Exactly solvable pieces for the spin-5/2 Heisenberg model on the stacked triangular lattice, J = (1, 1)

Spins 5/2 sit on the infinite stacked triangular lattice (identical layers directly above each other). Its 3D cell has one site (A), and A(1,0,0) is A shifted by (1,0,0) cells. Each cell's four bonds form two symmetry classes:
class 1, J₁ = 1: A–A(1,0,0), A–A(0,1,0), A–A(1,−1,0) (in a layer, making sheets)
class 2, J₂ = 1: A–A(0,0,1) (between layers, making chains)
H = Σ J Sᵢ·Sⱼ counts each bond once, with ħ = 1. Bound the ground-state energy per site, e.

Decimal bounds are rounded outwards (lower ones down, upper ones up). Gaps and percentages come from the printed numbers.

Let cₖ be the mean of ⟨S·S⟩ over class k. The classes have 3 and 1 bonds per site, so e = 3c₁ + c₂. An operator inequality on a small piece, averaged over its symmetry copies, constrains c₁ and c₂ in any state. Minimizing e under such constraints gives a lower bound. A piece's sites are numbered as listed, and a sum of spins shares its letter with its quantum number.

Single bonds allow −35/4 ≤ c₁, c₂ ≤ 25/4, so e ≥ −35, with the optimum c = (−35/4, −35/4).

Stars.
(a) On the eight-arm star {A, A(1,0,0), A(−1,0,0), A(0,1,0), A(0,−1,0), A(0,0,1), A(0,0,−1), A(1,−1,0), A(−1,1,0)}, K = S₂+…+S₉ and T = S₁+K give S₁·K = (1/2)T(T+1) − (1/2)K(K+1) − 35/8, with minimum −105/2 at (K, T) = (20, 35/2) (next −50 at (19, 33/2), then −95/2 at (18, 31/2)). Its bonds 1–2, 1–3, 1–4, 1–5, 1–8, 1–9 (class 1) and 1–6, 1–7 (class 2) give 6c₁ + 2c₂ ≥ −105/2, which the last optimum's −70 violates.
By (a), e = (1/2)(6c₁ + 2c₂) ≥ −105/4, now at c = (−20/3, −25/4).

Simplices.
(b) On the triangle {A, A(1,0,0), A(0,1,0)}, T = S₁+S₂+S₃ gives S₁·S₂ + S₁·S₃ + S₂·S₃ = (1/2)T(T+1) − 105/8, with minimum −51/4 at T = 1/2 (next −45/4 at 3/2, then −35/4 at 5/2). Its three bonds of class 1 give 3c₁ ≥ −51/4, which the last optimum's −20 violates.
The new optimum also rests on a piece of an earlier kind.
(c) On the two-arm star {A, A(0,0,1), A(0,0,−1)}, K = S₂+S₃ and T = S₁+K give S₁·K = (1/2)T(T+1) − (1/2)K(K+1) − 35/8, with minimum −15 at (K, T) = (5, 5/2) (next −25/2 at (4, 3/2), then −23/2 at (5, 7/2)). Its two bonds of class 2 give 2c₂ ≥ −15, which the last optimum's −25/2 satisfies.
By (c) and (b), e = (1/2)(2c₂) + (3c₁) ≥ −15/2 − 51/4 = −81/4, now at c = (−17/4, −15/2).

Complete multipartite pieces gain nothing, as c = (−17/4, −15/2) still satisfies both inequalities kept for these pieces: 4c₁ ≥ −30, from equal weights on the square {A, A(1,0,0), A(0,1,0), A(1,−1,0)} (opposite corners first); and 2c₁ + 2c₂ ≥ −30, from equal weights on the square {A, A(1,0,1), A(1,0,0), A(0,0,1)} (opposite corners first).

Pieces with weighted inner bonds.
(d) On the 5-site piece {A, A(0,0,1), A(0,0,−1), A(1,0,0), A(0,1,0)}, K = S₄+S₅, L = S₂+S₃+K and T = S₁+L give 6S₁·L + 5S₄·S₅ = 3T(T+1) − 3L(L+1) + (5/2)K(K+1) − 70, with minimum −595/4 at (K, L, T) = (2, 7, 9/2) and (3, 8, 11/2) (next −575/4 at (1, 6, 7/2) and (4, 9, 13/2)). Its bonds 1–4, 1–5, 4–5 (class 1) and 1–2, 1–3 (class 2), counted with their weights, give 17c₁ + 12c₂ ≥ −595/4, which the last optimum's −649/4 violates.
(e) On the 9-site piece {A, A(0,0,1), A(0,0,−1), A(1,0,0), A(0,1,0), A(−1,0,0), A(−1,1,0), A(0,−1,0), A(1,−1,0)}, K = S₄+S₅, L = S₆+S₇, M = S₈+S₉, N = S₂+S₃+K+L+M and T = S₁+N give 6S₁·N + 5S₈·S₉ + 5S₆·S₇ + 5S₄·S₅ = 3T(T+1) − 3N(N+1) + (5/2)M(M+1) + (5/2)L(L+1) + (5/2)K(K+1) − 315/2, with minimum −1065/4 at (K, L, M, N, T) = (2, 2, 2, 11, 17/2), (2, 2, 3, 12, 19/2), (2, 3, 3, 13, 21/2) and (3, 3, 3, 14, 23/2) (next −1045/4), up to swapping like groups of sites. Its nine class-1 and two class-2 bonds, counted with their weights, give 51c₁ + 12c₂ ≥ −1065/4, which the last optimum's −1227/4 violates.
By (d) and (e), e = (5/136)(17c₁ + 12c₂) + (19/408)(51c₁ + 12c₂) ≥ −175/32 − 6745/544 = −1215/68, now at c = (−235/68, −15/2).

Trial states give upper bounds.
Point the spins in a plane, and turn them by 120°, 240° and 180° per cell along the three axes. Then c₁ = (25/4)cos 120° and c₂ = (25/4)cos 180°, so e ≤ −125/8 = −15.625.
Put A up, reversing with each step along the second or third axis. Then 2 of 3 and 1 of 1 bonds are antiparallel, so c = (−25/12, −25/4) and e ≤ −25/2 = −12.5.
On each antiparallel bond, with i up and j down, now apply exp(−2iθ SˣᵢSʸⱼ), and write s = sin θ, u = cos θ. These gates commute, and a partner of spin S shortens a site's mean spin by u^(2S). Summing 2S over a site's partners gives m = 30. With g = uᵐ⁻¹, a gated bond's ⟨S·S⟩ is multiplied by gᵢgⱼ + s(gᵢ + gⱼ), and any other's by u^(2S) for each partner that its ends don't share:
  c₁ = (25/12)u⁴⁰ − (25/6)u⁵⁸ − (25/3)su²⁹
  c₂ = −(25/4)u⁵⁸ − (25/2)su²⁹
At s = 0.04, c ≈ (−2.2856, −6.4549) and e ≤ −13.3117.

Each row keeps the pieces above it, except in the last column. Gaps run from the exact fractions above to the −125/8 of the coplanar state, relative to its magnitude.
pieces added | inequalities kept for these pieces (the strongest for each left side) | e ≥ | gap | e ≥ from these and single bonds
single bonds | 4 | −35.0000 | 124% | −35.0000
stars | 6 | −26.2500 | 68% | −26.2500
simplices | 1 | −20.2500 | 30% | −21.5000
complete multipartite pieces | 2 | −20.2500 | 30% | −30.0000
pieces with weighted inner bonds | 49 | −17.8677 | 14% | −17.8677
The last column also rests on:
  for simplices, e = c₂ + (3c₁) ≥ −35/4 − 51/4 = −43/2
  for complete multipartite pieces, e = (1/2)(4c₁) + (1/2)(2c₁ + 2c₂) ≥ −15 − 15 = −30
Of the inequalities kept in all rows together, 51 aren't printed above, as no bound in the table needs them.

So −17.8677 ≤ e ≤ −15.6250. The coplanar state, with c = (−25/8, −25/4), leaves slack 165/8 in (d) and 255/8 in (e). Multiplied by 5/136 and 19/408, that is 34% and 66% of the gap of 305/136. With e ≤ −125/8, single bonds and the lettered inequalities force −4.250 ≤ c₁ ≤ −2.708; −7.500 ≤ c₂ ≤ −2.875.

Varying J₂ alone also uses:
  51c₁ ≥ −765/4, from weights 6 (1–2, 1–3, 1–4, 1–5, 1–6, 1–7) and 5 (2–3, 4–5, 6–7) on the three-triangle windmill {A, A(1,0,0), A(0,1,0), A(−1,0,0), A(−1,1,0), A(0,−1,0), A(1,−1,0)}
The bound is then a broken line:
J₂ | optimal c | e ≥
0 to 12/17 | (−15/4, −25/4) | −45/4 − (25/4)J₂
12/17 to 2 | (−235/68, −15/2) | −705/68 − (15/2)J₂